Casimir bounds for a Heisenberg magnet on a graph of eight sites and twelve bonds

Site i has spin sᵢ and spin vector Sᵢ (ħ = 1). Enclose the lowest eigenvalue E₀ of
  (a) H = S₁·S₂ + S₁·S₃ + S₂·S₃ + S₂·S₄ + S₃·S₄ + S₃·S₅ + S₃·S₆ + S₄·S₅ + S₅·S₆ + S₆·S₇ + S₆·S₈ + S₇·S₈, with all spins 1/2
  (b) H = S₁·S₂ + S₁·S₃ + S₂·S₃ + S₂·S₄ + S₃·S₄ + S₃·S₅ + S₃·S₆ + S₄·S₅ + S₅·S₆ + S₆·S₇ + S₆·S₈ + S₇·S₈, with spin 1/2 on sites 1, 2, 3, 4, 6, 7 and 8; 1 on site 5

Bounds are rounded outwards (lower ones down, upper ones up). Percentages come from the rounded numbers as printed.

(a) Giving each term its own lowest eigenvalue, E₀ ≥ −9. Larger blocks can do better, and the addition of angular momenta solves some of them.

If the spins of two groups of sites add up to p ≥ q, the scalar product of their spin vectors is at least −q(p + 1). Allowing stars (a site with some of its neighbours), write H as the sum of the left sides in
  (1/2)S₁·(S₂ + S₃) ≥ −(1/2)·(1/2)·2 = −1/2
  (1/2)S₂·(S₁ + S₃ + S₄) ≥ −(1/2)·(1/2)·(5/2) = −5/8
  (1/2)S₃·(S₁ + S₂ + S₄ + S₅ + S₆) ≥ −(1/2)·(1/2)·(7/2) = −7/8
  (1/2)S₄·(S₂ + S₃ + S₅) ≥ −5/8
  (1/2)S₅·(S₃ + S₄ + S₆) ≥ −5/8
  (1/2)S₆·(S₃ + S₅ + S₇ + S₈) ≥ −(1/2)·(1/2)·3 = −3/4
  (1/2)S₇·(S₆ + S₈) ≥ −1/2
  (1/2)S₈·(S₆ + S₇) ≥ −1/2
The shared terms add up: 1/2 + 1/2 = 1 for S₁·S₂, S₁·S₃, S₂·S₃, S₂·S₄, S₃·S₄, S₃·S₅, S₃·S₆, S₄·S₅, S₅·S₆, S₆·S₇, S₆·S₈, S₇·S₈. So E₀ ≥ −5.

Over all pairs of a group with total spin S, Σ Sᵢ·Sⱼ = [S(S+1) − Σ sᵢ(sᵢ+1)]/2. Allowing fully connected groups, write H as the sum of the left sides in
  S₄·(S₂ + S₃ + S₅) ≥ −(1/2)·(5/2) = −5/4
  S₁·S₂ + S₁·S₃ + S₂·S₃ ≥ (3/4 − 3·(3/4))/2 = −3/4
  S₃·S₅ + S₃·S₆ + S₅·S₆ ≥ −3/4
  S₆·S₇ + S₆·S₈ + S₇·S₈ ≥ −3/4
So E₀ ≥ −7/2 = −3.5. Allowing bipartite blocks (two groups with every bond between them) gains nothing.

For an upper bound, take −a + b − c, where a = (1,2)(3,4)(5,6)(7,8), b = (1,2)(3,6)(4,5)(7,8), c = (1,3)(2,4)(5,6)(7,8) are products of singlets (↑↓ − ↓↑)/√2. Between two of them, Sᵢ·Sⱼ is −3/4 or 3/4 times the overlap if their bonds link i to j in an odd or even number of steps, and otherwise 0. So
  ⟨a|H|a⟩ = (3/4)(−1 − 1 − 1 − 1) = −3
  ⟨a|b⟩ = −1/2, ⟨a|H|b⟩ = (−3/8)(−1 − 1 + 1 − 1 − 1 − 1 − 1) = 15/8
  ⟨a|c⟩ = 1/2, ⟨a|H|c⟩ = (3/8)(−1 − 1 + 1 − 1 − 1 − 1 − 1) = −15/8
  ⟨b|H|b⟩ = (3/4)(−1 − 1 − 1 − 1) = −3
  ⟨b|c⟩ = −1/4, ⟨b|H|c⟩ = (−3/16)(−1 − 1 + 1 − 1 − 1 + 1 − 1 − 1 − 1 − 1) = 9/8
  ⟨c|H|c⟩ = (3/4)(−1 − 1 − 1 − 1) = −3
and ⟨H⟩ = [−3 − 2·(15/8) + 2·(−15/8) − 3 − 2·(9/8) − 3]/[1 − 2·(−1/2) + 2·(1/2) + 1 − 2·(−1/4) + 1] = −75/22 ≤ −3.4090.

Hence −3.5 ≤ E₀ ≤ −3.4090, a gap of 2.7% of the trial energy's depth below the spectrum's mean (at 0). Numerically (uncertified) E₀ ≈ −3.4279, so the lower bound has 79% of the slack.

(b) Term by term, E₀ ≥ −39/4.

Allowing stars, write H as the sum of the left sides in
  (1/2)S₁·(S₂ + S₃) ≥ −1/2
  (1/2)S₂·(S₁ + S₃ + S₄) ≥ −5/8
  (1/2)S₃·(S₁ + S₂ + S₄ + S₅ + S₆) ≥ −(1/2)·(1/2)·4 = −1
  (1/2)S₄·(S₂ + S₃ + S₅) ≥ −3/4
  (1/2)S₅·(S₃ + S₄ + S₆) ≥ −(1/2)·1·(5/2) = −5/4
  (1/2)S₆·(S₃ + S₅ + S₇ + S₈) ≥ −7/8
  (1/2)S₇·(S₆ + S₈) ≥ −1/2
  (1/2)S₈·(S₆ + S₇) ≥ −1/2
Here 1/2 + 1/2 = 1 for S₁·S₂, S₁·S₃, S₂·S₃, S₂·S₄, S₃·S₄, S₃·S₅, S₃·S₆, S₄·S₅, S₅·S₆, S₆·S₇, S₆·S₈, S₇·S₈. So E₀ ≥ −6.

Allowing fully connected groups, write H as the sum of the left sides in
  S₄·(S₂ + S₃ + S₅) ≥ −(1/2)·3 = −3/2
  S₁·S₂ + S₁·S₃ + S₂·S₃ ≥ −3/4
  S₃·S₅ + S₃·S₆ + S₅·S₆ ≥ (0 − 2·(3/4) − 2)/2 = −7/4
  S₆·S₇ + S₆·S₈ + S₇·S₈ ≥ −3/4
So E₀ ≥ −19/4 = −4.75. Allowing bipartite blocks gains nothing.

For an upper bound, take the state with
  S₄ + S₆ (spin 1) and S₂ + S₅ (spin 3/2) coupled to spin 1/2 up, with scalar product −5/2 and ⟨S₂ᶻ⟩ = 5/18, ⟨S₄ᶻ⟩ = ⟨S₆ᶻ⟩ = −1/6, ⟨S₅ᶻ⟩ = 5/9
  the singlets S₁·S₃ = S₇·S₈ = −3/4
In a group of sites at its largest spin p, Sᵢ acts as sᵢ/p times the group's spin, and an inner bond gives sᵢsⱼ. The moments follow from a rule: if spins p and q are coupled to total spin S with Sᶻ = S, the first has the mean z component [S(S+1) + p(p+1) − q(q+1)]/(2S + 2). A bond between separate factors of the state gives ⟨Sᵢᶻ⟩⟨Sⱼᶻ⟩. This gives ⟨H⟩ = −3/4 − 5/12 − 5/6 − 5/6 − 3/4 = −43/12 ≤ −3.5833.

Hence −4.75 ≤ E₀ ≤ −3.5833, a gap of 33% of the trial energy's depth below the spectrum's mean (at 0). Numerically E₀ ≈ −3.8759, so the lower bound has 75% of the slack.